The electron repulsion of BO₂⁻ from energy bounds alone

BO₂⁻ is linear, in the order O–B–O along z. It has O–B = 1.26 Å. Ĥ is the Coulomb Hamiltonian of 10 electrons (12 more are frozen) in 9 orbitals: 3σu² 1πu⁴ 1πg⁴ of Hartree–Fock (RHF) in aug-cc-pVDZ, and the span of their 4 most occupied MP2 natural virtuals. Its rounded integrals define a finite-basis problem, not the continuum one. Energies are in mEh, with totals counted from E(RHF) = −174.572 Eh. The Fock levels are 3σu −350 (91% on O), 1πu −301 (70% on O), 1πg −207 (100% on O), 2πu 749 (64% on B) and 2πg 1199. Percentages are uncertified weights of orbitals on sets of like atoms and, below, of vectors in excitations i → a of the RHF determinant (only the largest are listed).

ψ is the lowest of 780 ¹Ag states (in D₂h), and A is the electron repulsion, Σ1/r_ij over pairs of the 10 active electrons (in Eh). Operators are projected on these states. Enclose ⟨A⟩ in ψ from the concavity of the lowest energy of Ĥ + λA, using a sharp floor under the second level and these trial states, found anew at each λ in fixed orbitals: configuration interaction truncated by excitation rank. Bounds are rounded outwards. Widths are taken from the printed bounds; other table entries, intermediate steps and diagnostics use unrounded values.

As exceptions, the worked example's bounds on ⟨A⟩, its δ, each λ* and ratios quoted in the text come from the printed numbers. The Ritz bound U is rounded up, and Temple's L down.

The RHF value is 18. A's spectrum lies between A₋ = 13.91 and A₊ = 23.7. With ψ as a trial state, the lowest ¹Ag level of Ĥ + λ(A − 18) obeys E₀(λ) ≤ E₀(0) + λ(⟨A⟩ − 18). So ⟨A⟩ is enclosed by a Ritz bound U ≥ E₀(0) and Temple's L = E − σ²/(β − E) ≤ E₀(±λ), where E and σ are a trial state's mean energy and spread. β is the second level (at λ = 0, 89% 1πu → 2πu) rounded down, and is proved by an untimed Cholesky factorization after lifting the lowest state. λ is in mEh per Eh.

CISDT (173 functions) has U = −105.5. At λ = 100, L = −142.07 − 137.00²/(507 + 142.07) ≈ −171.0, so ⟨A⟩ ≥ 18 + (−171.0 + 105.5)/100 ≈ 17.34. At λ = −100, L = −107.18 − 90.887²/(529 + 107.18) ≈ −120.2, so ⟨A⟩ ≤ 18 + (−105.5 + 120.2)/100 ≈ 18.15.
λ | E | σ | β | L | ⟨A⟩
−500 | −594.3 | 49.6 | 111 | −597.8 | ≤ 18.99
−200 | −151.3 | 62.6 | 486 | −157.5 | ≤ 18.26
−100 | −107.2 | 90.9 | 529 | −120.2 | ≤ 18.15
−50 | −101.3 | 107 | 537 | −119.2 | ≤ 18.28
−20 | −102.7 | 115 | 537 | −123.5 | ≤ 18.90
0 | −105.5 | 120 | 536 | −128.1 | –
20 | −109.9 | 125 | 533 | −134.1 | ≥ 16.57
50 | −119.3 | 130 | 526 | −145.6 | ≥ 17.19
100 | −142.1 | 137 | 507 | −171.0 | ≥ 17.34
200 | −212.4 | 145 | 447 | −244.3 | ≥ 17.30
500 | −582.5 | 221 | 101 | −654.1 | ≥ 16.90

Summed over excited states, the uncertified curvature −E₀″(0) is χ = 2×0.339²/781 (68% 1πu → 2πu) + 2×1.08²/1195 (36% 1πg → 2πg) + 2×0.700²/1222 (47% 1πu² → 2πu²) + 2×0.413²/1442 (38% 1πu² → 2πu²) + … ≈ 0.00376. If the uncertainty δ = U − L(0) = 22.6 and χ stayed constant, ±λ would give a width of 2δ/λ + χλ, which is least, 0.82, at λ* = √(45.2/0.00376) ≈ 110. Of the actual 0.81, rounding aside, about 47% comes from curvature, 43% from the errors of L and the rest from the error of U. Upper bounds E cannot replace L: doing so at λ = ±5 would claim [17.8090, 17.8281], and miss the true 17.8025.

For each trial space, trying round λ in a range set by λ*, the excitation gap and A's spread, and with the width in units of 0.219, the distance from RHF's 18.021 to the uncertified true 17.802:
trial | dimension | ms each | δ | λ* | best λ tried | lower | upper | width
RHF | 1 | <0.1 | 410 | 470 | ±200 | A₋ | 20.8 | 31
CISD | 49 | 0.4 | 27 | 120 | ±100 | 17.1 | 18.3 | 5.5
CISDT | 173 | 3 | 23 | 110 | ±100 | 17.34 | 18.15 | 3.7
CISDTQ | 423 | 15 | 0.62 | 18 | ±20 | 17.73 | 17.88 | 0.68
CISDTQ5 | 631 | 44 | 0.46 | 16 | ±20 | 17.73 | 17.87 | 0.64
CISDTQ56 | 751 | 70 | 0.0041 | 1.5 | ±2 | 17.796 | 17.809 | 0.059

From CISDT to CISDTQ56, δ shrinks 5600-fold and the width 62-fold. The RHF value, 18.0209, is first excluded by CISDTQ, and CISDTQ56 proves that correlation in this space lowers ⟨A⟩ by 0.211 to 0.225 Eh.